A parabolic quantum dot with Rashba coupling in a magnetic field

An electron in the continuum plane has H = ½π² + 2r² + 0.25(σ_xπ_y − σ_yπ_x) + σ_z, with π = p + 1.5(−y, x) for a field B = 3, Pauli matrices σ and ħ = m = e = 1. Enclose E, the lowest level with J = L_z + σ_z/2 = −3/2.

Bounds, including intermediate ones, are rounded outwards (lower ones down, upper ones up). Relative gaps and percentages come from the printed numbers.

The Fock–Darwin frequencies are Ω = √(4 + 2.25) = 2.5 and Ω ± B/2 = 4 and 1. With n₊ and n₋ circular quanta, L_z = n₊ − n₋ and the energy is 2.5 + 4n₊ + n₋ + σ_z. The coupling raises n₊ while turning ↑ to ↓, with the squared element (0.25·4)²(n₊ + 1)/2.5 = 0.4(n₊ + 1), and raises n₋ while turning ↓ to ↑, with 0.025(n₋ + 1). The sector is a chain with energies aᵢ and bonds bᵢ from i to i + 1:
i | n₊, n₋, spin | aᵢ | bᵢ²
0 | 0, 1, ↓ | 2.5 | 0.05
1 | 0, 2, ↑ | 5.5 | 0.4
2 | 1, 2, ↓ | 7.5 | 0.075
3 | 1, 3, ↑ | 10.5 | 0.8
4 | 2, 3, ↓ | 12.5 | 0.1
5 | 2, 4, ↑ | 15.5 | 1.2

Read as a gauge field, the coupling costs 0.0625, and the diamagnetic inequality gives H ≥ 2 − 0.0625 − 1 = 0.9375. Completing a square on each mode instead leaves 2.5 + 1 − 0.1 for ↑ and 2.5 − 1 − 0.025 for ↓, so H ≥ 1.475.

Cutting the chain gives upper bounds. For lower bounds, Cauchy–Schwarz trades each bond b of the tail for shifts −w and −b²/w of its two sites. If the tail then stays above ε, there are at most as many levels below ε as negative pivots dᵢ = aᵢ − ε − bᵢ²/dᵢ₊₁.

Keep 3 sites, with w alternating between 0.0095 and 0.08 from b₂ on. Site 3 becomes 10.5 − 0.08 − 0.075/0.0095 ≥ 2.52526315, and site 4 becomes 12.5 − 0.0095 − 0.8/0.08 ≥ 2.49050000. Every two sites these rise by 2.4 and 0. At ε = 2.48297665:
  d₂ = 5.01702335 − 0.0095 ≈ 5.0075234
  d₁ = 3.01702335 − 0.4/5.0075234 ≈ 2.93714354
  d₀ = 0.01702335 − 0.05/2.93714354 ≈ 0.0000000077
With no negative pivots, E ≥ 2.48297665. The plain cut at ε = 2.48297753 has
  d₂ = 5.01702247
  d₁ = 3.01702247 − 0.4/5.01702247 ≈ 2.937293905
  d₀ = 0.01702247 − 0.05/2.937293905 ≈ −0.00000000089
With one negative pivot, E ≤ 2.48297753.

Keep 4 sites, with w alternating between 0.08 and 0.0078 from b₃ on. Site 4 becomes 12.5 − 0.0078 − 0.8/0.08 ≥ 2.4922000000, and site 5 becomes 15.5 − 0.08 − 0.1/0.0078 ≥ 2.5994871794. Every two sites these rise by 0 and 1.8. At ε = 2.4829766622:
  d₃ = 8.0170233378 − 0.08 ≈ 7.937023
  d₂ = 5.0170233378 − 0.075/7.937023 ≈ 5.00757395
  d₁ = 3.0170233378 − 0.4/5.00757395 ≈ 2.9371443377
  d₀ = 0.0170233378 − 0.05/2.9371443377 ≈ 0.000000000078
With no negative pivots, E ≥ 2.4829766622. The plain cut at ε = 2.4829766710 has
  d₃ = 8.017023329
  d₂ = 5.017023329 − 0.075/8.0170233 ≈ 5.007668236
  d₁ = 3.017023329 − 0.4/5.007668236 ≈ 2.9371458329
  d₀ = 0.017023329 − 0.05/2.9371458329 ≈ −0.000000000056
With one negative pivot, E ≤ 2.4829766710.

In exact arithmetic, with gaps relative to the oscillator energy 2.5:
sites | first w | lower | upper | relative gap | seconds
1 | 0.018 | 2.481 | 2.501 | 0.0080 | 0.03
2 | 0.08 | 2.48297 | 2.48343 | 1.8e-4 | 0.04
3 | 0.0095 | 2.48297665 | 2.48297753 | 3.5e-7 | 0.04
4 | 0.08 | 2.4829766622 | 2.4829766710 | 3.5e-9 | 0.04

The eigenstate's weights on sites 0 to 3 are about 0.9941, 0.0058, 9.2e-5 and 1.1e-7 (uncertified). They give ⟨σ_z⟩ ≈ −0.988. Second-order perturbation theory from site 0 gives 2.5 − 0.05/3 ≈ 2.483333, which is above the best upper bound by 0.014% of 2.5.

The lowest level at six values of J:
J | without the coupling | lower | upper
3/2 | 7.5 | 7.15774 | 7.15775
1/2 | 3.5 | 3.31640 | 3.31641
−1/2 | 1.5 | 1.49146 | 1.49147
−3/2 | 2.5 | 2.48297 | 2.48298
−5/2 | 3.5 | 3.47453 | 3.47454
−7/2 | 4.5 | 4.46614 | 4.46615
Of these, J = −1/2 is the lowest. Any other J has n₊ ≥ 2 or n₋ ≥ 4, so its quanta carry at least 4. Completing squares with a share 0.1 of that energy absorbs the coupling, and leaves at least 2.5 + 0.9·4 + min(1 − 0.1/0.1, −1 − 0.025/0.1) ≥ 4.850, so J = −1/2 is the ground state.